Second-order bounds on the O1–C3 spin correlation in 3-hydroxyfuran

3-Hydroxyfuran, C₄H₄O₂, is the planar ring O–CH–C(OH)–CH–CH, numbered 1 to 5 in that order, with O6 on C3. The ring atoms lie on a circle in the yz plane, with z pointing from its centre to O1 and numbers increasing from +z towards +y, and outside bonds are radial (120° angles within substituents, O–H turned towards the next ring atom). It has O1–C2 = 1.35, C2–C3 = 1.38, C3–C4 = 1.44, C4–C5 = 1.38, C5–O1 = 1.34, C3–O6 = 1.34, C–H = 1.09 and O–H = 0.97 Å. Ĥ is the Coulomb Hamiltonian of 8 π electrons (36 more are frozen) in 6 orbitals: π₁² π₂² π₃² π₄² of Hartree–Fock (RHF) in cc-pVDZ, and the 2 virtual π combinations closest to the STO-3G space. Its rounded integrals define a finite-basis problem, not the continuum one. Energies are in Eh, with totals counted from E(RHF) = −303.490 Eh. The Fock levels are π₁ −0.642 (52% on O1), π₂ −0.571 (71% on O6), π₃ −0.368 (47% on C4), π₄ −0.301 (45% on C2), π₅ 0.255 (37% on C5) and π₆ 0.360 (41% on C3). Percentages are uncertified weights of orbitals on atoms and, below, of vectors in excitations i → a of the RHF determinant (only the largest are listed).

ψ is the lowest of 105 ¹A′ states (in Cs), and A is the O1–C3 spin correlation, the scalar product of the π spins on the two atoms. Operators are projected on these states. Atomic orbitals are the valence STO-3G functions, projected on the active orbitals and Löwdin-orthogonalized. Enclose ⟨A⟩ in ψ with a width quadratic in the error of the trial states φ: the normalized Møller–Plesset wavefunctions through a given order. A sharp floor under the second level may be used. Bounds are rounded outwards. Widths are taken from the printed bounds; other table entries, intermediate steps and diagnostics use unrounded values.

As exceptions, shares of the width and ratios quoted in the text come from the printed numbers. The bound s on the sine of φ's angle to ψ is rounded up.

On the ¹A′ states, verified factorizations give A₋ = −0.75 ≤ A ≤ A₊ = 0.25. The second ¹A′ level (34% π₃ → π₅), rounded down, is β = 0.258. A verified Cholesky factorization of Ĥ − β plus a rank-one term proves that only ψ lies below it (this step needs the whole matrix, and is not timed below). Let E and a be the means in φ, r = (Ĥ − E)φ, σ = ‖r‖ and f = (A − a)φ. By Temple and Eckart, the sine of φ's angle to ψ is at most s = σ/√(σ² + (β − E)²).

For x ⊥ φ, subtracting [Ĥ, |x⟩⟨φ| − |φ⟩⟨x|] from A leaves ⟨A⟩ unchanged since ψ is an eigenstate (the hypervirial theorem). In φ, the mean becomes a′ = a − 2⟨r, x⟩ and the spread ρ = ‖f − Kx‖, where K is Ĥ − E projected off φ. Splitting ψ along and across φ then puts ⟨A⟩ between a′ ∓ 2sρ + s²(A∓ − a′ ∓ 2σ‖x‖), and solving Kx ≈ f removes the term linear in s.

Order 4 has E = −0.0489 and σ = 0.009950, so s = 0.009950/√(0.009950² + 0.3069²) ≈ 0.033. It has a = −0.02277, ‖f‖ = 0.2005 and ⟨r, f⟩ = 7.79×10⁻⁵. On f, K has mean 0.78107 and root mean square 0.81644, so the best multiple is x = (0.78107/0.81644²) f = 1.17 f, with ρ = 0.2005×√(1 − (0.78107/0.81644)²) ≈ 0.0584. With x minimizing ρ among m vectors f, Kf, …:
m | ms | ρ | ‖x‖ | a′ | 2sρ | lower | upper
0 | – | 0.200 | 0 | −0.02277 | 0.0130 | −0.037 | −0.009
1 | 0.7 | 0.0584 | 0.235 | −0.02296 | 0.00378 | −0.0276 | −0.0188
2 | 2 | 0.0218 | 0.278 | −0.02301 | 0.00141 | −0.0252 | −0.0213
4 | 4 | 0.00625 | 0.292 | −0.02300 | 0.000405 | −0.0242 | −0.0223
8 | 6 | 0.000450 | 0.295 | −0.02299 | 2.91×10⁻⁵ | −0.0238 | −0.0226
16 | 9 | 1.54×10⁻⁶ | 0.295 | −0.02299 | 9.97×10⁻⁸ | −0.0238 | −0.0226

At m = 8 the bounds are −0.02299 − 2.91×10⁻⁵ − 0.00105×(0.727 + 0.0059) and −0.02299 + 2.91×10⁻⁵ + 0.00105×(0.273 + 0.0059). The two terms in ρ are then 4.8% of the width, against 93% at m = 0. The last x is 12% π₁ → π₆, 8.3% π₃ → π₆ and 7.7% π₃ π₄ → π₅ π₆, and its largest contributions to a′ − a are −0.00042 (π₃ π₄ → π₅ π₆), 0.00021 (π₃ π₄ → π₅²) and 0.00019 (π₃² → π₅ π₆).

Diagonalization gives −0.0229846, from which these errors are counted. Each row uses the first m within 15% of its best width, and the last column divides its width by 0.00356, the distance from RHF's −0.01942 to the uncertified true −0.02298 (A₋ or A₊ marks a bound no better than that):
φ | dimension | σ | s | error of a | of the last a′ | width at m = 0 | m used | lower | upper | relative width
RHF | 1 | 0.202 | 0.616 | 0.0036 | −0.00037 | 0.77 | 2 | −0.37 | 0.16 | 150
order 1 | 45 | 0.0818 | 0.265 | 0.0020 | −1.9×10⁻⁵ | 0.29 | 4 | −0.081 | 0.003 | 24
order 2 | 105 | 0.0393 | 0.128 | 0.0010 | −1.0×10⁻⁵ | 0.13 | 8 | −0.036 | −0.018 | 5.1
order 3 | 105 | 0.0198 | 0.0645 | 0.00048 | −5.9×10⁻⁶ | 0.057 | 8 | −0.0262 | −0.0217 | 1.3
order 4 | 105 | 0.00995 | 0.0324 | 0.00021 | −2.5×10⁻⁶ | 0.028 | 8 | −0.0238 | −0.0226 | 0.34
order 6 | 105 | 0.00235 | 0.00764 | 2.4×10⁻⁵ | −2.2×10⁻⁷ | 0.0063 | 16 | −0.023028 | −0.022968 | 0.017
order 8 | 105 | 0.000479 | 0.00157 | −6.3×10⁻⁶ | <10⁻⁸ | 0.0014 | 16 | −0.0229865 | −0.0229839 | 0.00073

From order 1 to order 8, s falls 170-fold, the plain width 210-fold and the corrected one 32000-fold. The RHF value, −0.01941738, is first excluded by order 3, and order 8 proves that correlation in this space lowers ⟨A⟩ by 0.0035665 to 0.0035692. ⟨A⟩ is negative, as order 2 is the first to prove.